Casimir bounds for a Heisenberg magnet on a tree of seven sites

Site i has spin sᵢ and spin vector Sᵢ (ħ = 1). Enclose the lowest eigenvalue E₀ of
  (a) H = S₁·S₂ + S₂·S₃ + S₃·S₄ + S₃·S₅ + S₄·S₆ + S₅·S₇, with all spins 1
  (b) H = 2S₁·S₂ + 3S₂·S₃ + 2S₃·S₄ + 2S₃·S₅ + 2S₄·S₆ + 2S₅·S₇, with all spins 1
  (c) H = 2S₁·S₂ + S₂·S₃ + S₃·S₄ + S₃·S₅ + 2S₄·S₆ + 2S₅·S₇, with spin 1/2 on sites 1, 3, 6 and 7; 3/2 on sites 2, 4 and 5
  (d) H = S₁·S₂ + S₂·S₃ + S₃·S₄ + S₃·S₅ + S₄·S₆ + S₅·S₇, with spin 1 on sites 1, 3, 6 and 7; 1/2 on sites 2, 4 and 5

Bounds are rounded outwards (lower ones down, upper ones up). Percentages come from the rounded numbers as printed.

(a) Giving each term its own lowest eigenvalue, E₀ ≥ −12. Larger blocks can do better, and the addition of angular momenta solves some of them.

If the spins of two groups of sites add up to p ≥ q, the scalar product of their spin vectors is at least −q(p + 1). Allowing stars (a site with some of its neighbours), write H as the sum of the left sides in
  S₂·(S₁ + S₃) ≥ −1·3 = −3
  S₄·(S₃ + S₆) ≥ −3
  S₅·(S₃ + S₇) ≥ −3
So E₀ ≥ −9.

For an upper bound, take the state with
  S₁ + S₃ + S₆ (spin 3) and S₂ + S₄ (spin 2) coupled to spin 1 up, with scalar product −8 and ⟨S₁ᶻ⟩ = ⟨S₃ᶻ⟩ = ⟨S₆ᶻ⟩ = 2/3, ⟨S₂ᶻ⟩ = ⟨S₄ᶻ⟩ = −1/2
  the singlet S₅·S₇ = −2
In a group of sites at its largest spin p, Sᵢ acts as sᵢ/p times the group's spin, and an inner bond gives sᵢsⱼ. The moments follow from a rule: if spins p and q are coupled to total spin S with Sᶻ = S, the first has the mean z component [S(S+1) + p(p+1) − q(q+1)]/(2S + 2). A bond between separate factors of the state gives ⟨Sᵢᶻ⟩⟨Sⱼᶻ⟩. This gives ⟨H⟩ = −4/3 − 4/3 − 4/3 − 4/3 − 2 = −22/3 ≤ −7.3333.

Hence −9 ≤ E₀ ≤ −7.3333, a gap of 23% of the trial energy's depth below the spectrum's mean (at 0). Numerically (uncertified) E₀ ≈ −8.5267, so the upper bound has 72% of the slack.

(b) Term by term, E₀ ≥ −26.

Allowing stars, write H as the sum of the left sides in
  S₄·S₆ ≥ −1·2 = −2
  S₅·S₇ ≥ −2
  2S₂·(S₁ + S₃) ≥ −2·1·3 = −6
  S₃·(S₂ + S₄ + S₅) ≥ −1·4 = −4
  S₄·(S₃ + S₆) ≥ −3
  S₅·(S₃ + S₇) ≥ −3
The shared terms add up: 1 + 1 = 2 for S₄·S₆, S₅·S₇, S₃·S₄, S₃·S₅; 2 + 1 = 3 for S₂·S₃. So E₀ ≥ −20.

For an upper bound, take the state with
  S₂ + S₄ (spin 2) and S₁ + S₃ + S₆ (spin 3) coupled to spin 1 up, with scalar product −8 and ⟨S₁ᶻ⟩ = ⟨S₃ᶻ⟩ = ⟨S₆ᶻ⟩ = 2/3, ⟨S₂ᶻ⟩ = ⟨S₄ᶻ⟩ = −1/2
  the singlet S₅·S₇ = −2
This gives ⟨H⟩ = 2·(−4/3) + 3·(−4/3) + 2·(−4/3) + 2·(−4/3) + 2·(−2) = −16.

Hence −20 ≤ E₀ ≤ −16, a gap of 25% of the trial energy's depth below the spectrum's mean (at 0). Numerically E₀ ≈ −18.3406, so the upper bound has 59% of the slack.

(c) Term by term, E₀ ≥ −45/4.

Allowing stars, write H as the sum of the left sides in
  2S₁·S₂ ≥ −2·(1/2)·(5/2) = −5/2
  2S₄·S₆ ≥ −5/2
  2S₅·S₇ ≥ −5/2
  S₃·(S₂ + S₄ + S₅) ≥ −(1/2)·(11/2) = −11/4
So E₀ ≥ −41/4 = −10.25.

For an upper bound, take the state with
  S₁ and S₂ coupled to spin 1 up, with scalar product −5/4 and ⟨S₁ᶻ⟩ = −1/4, ⟨S₂ᶻ⟩ = 5/4
  S₅ and S₇ coupled to spin 1 up, with scalar product −5/4 and ⟨S₅ᶻ⟩ = 5/4, ⟨S₇ᶻ⟩ = −1/4
  S₆ and S₄ coupled to spin 1 up, with scalar product −5/4 and ⟨S₄ᶻ⟩ = 5/4, ⟨S₆ᶻ⟩ = −1/4
  S₃ᶻ = −1/2
This gives ⟨H⟩ = 2·(−5/4) + (5/4)·(−1/2) + (−1/2)·(5/4) + (−1/2)·(5/4) + 2·(−5/4) + 2·(−5/4) = −75/8 = −9.375.

Hence −10.25 ≤ E₀ ≤ −9.375, a gap of 9.3% of the trial energy's depth below the spectrum's mean (at 0). Numerically E₀ ≈ −10.0304, so the upper bound has 75% of the slack.

(d) Term by term, E₀ ≥ −6.

Allowing stars, write H as the sum of the left sides in
  S₂·(S₁ + S₃) ≥ −(1/2)·3 = −3/2
  S₄·(S₃ + S₆) ≥ −3/2
  S₅·(S₃ + S₇) ≥ −3/2
So E₀ ≥ −9/2 = −4.5.

For an upper bound, take the state with
  S₂ and S₁ coupled to spin 1/2 up, with scalar product −1 and ⟨S₁ᶻ⟩ = 2/3, ⟨S₂ᶻ⟩ = −1/6
  S₅ and S₃ + S₇ (spin 2) coupled to spin 3/2 up, with scalar product −3/2 and ⟨S₃ᶻ⟩ = ⟨S₇ᶻ⟩ = 9/10, ⟨S₅ᶻ⟩ = −3/10
  S₆ and S₄ coupled to spin 1/2 up, with scalar product −1 and ⟨S₄ᶻ⟩ = −1/6, ⟨S₆ᶻ⟩ = 2/3
This gives ⟨H⟩ = −1 + (−1/6)·(9/10) + (9/10)·(−1/6) − 3/4 − 1 − 3/4 = −19/5 = −3.8.

Hence −4.5 ≤ E₀ ≤ −3.8, a gap of 18% of the trial energy's depth below the spectrum's mean (at 0). Numerically E₀ ≈ −4.3708, so the upper bound has 82% of the slack.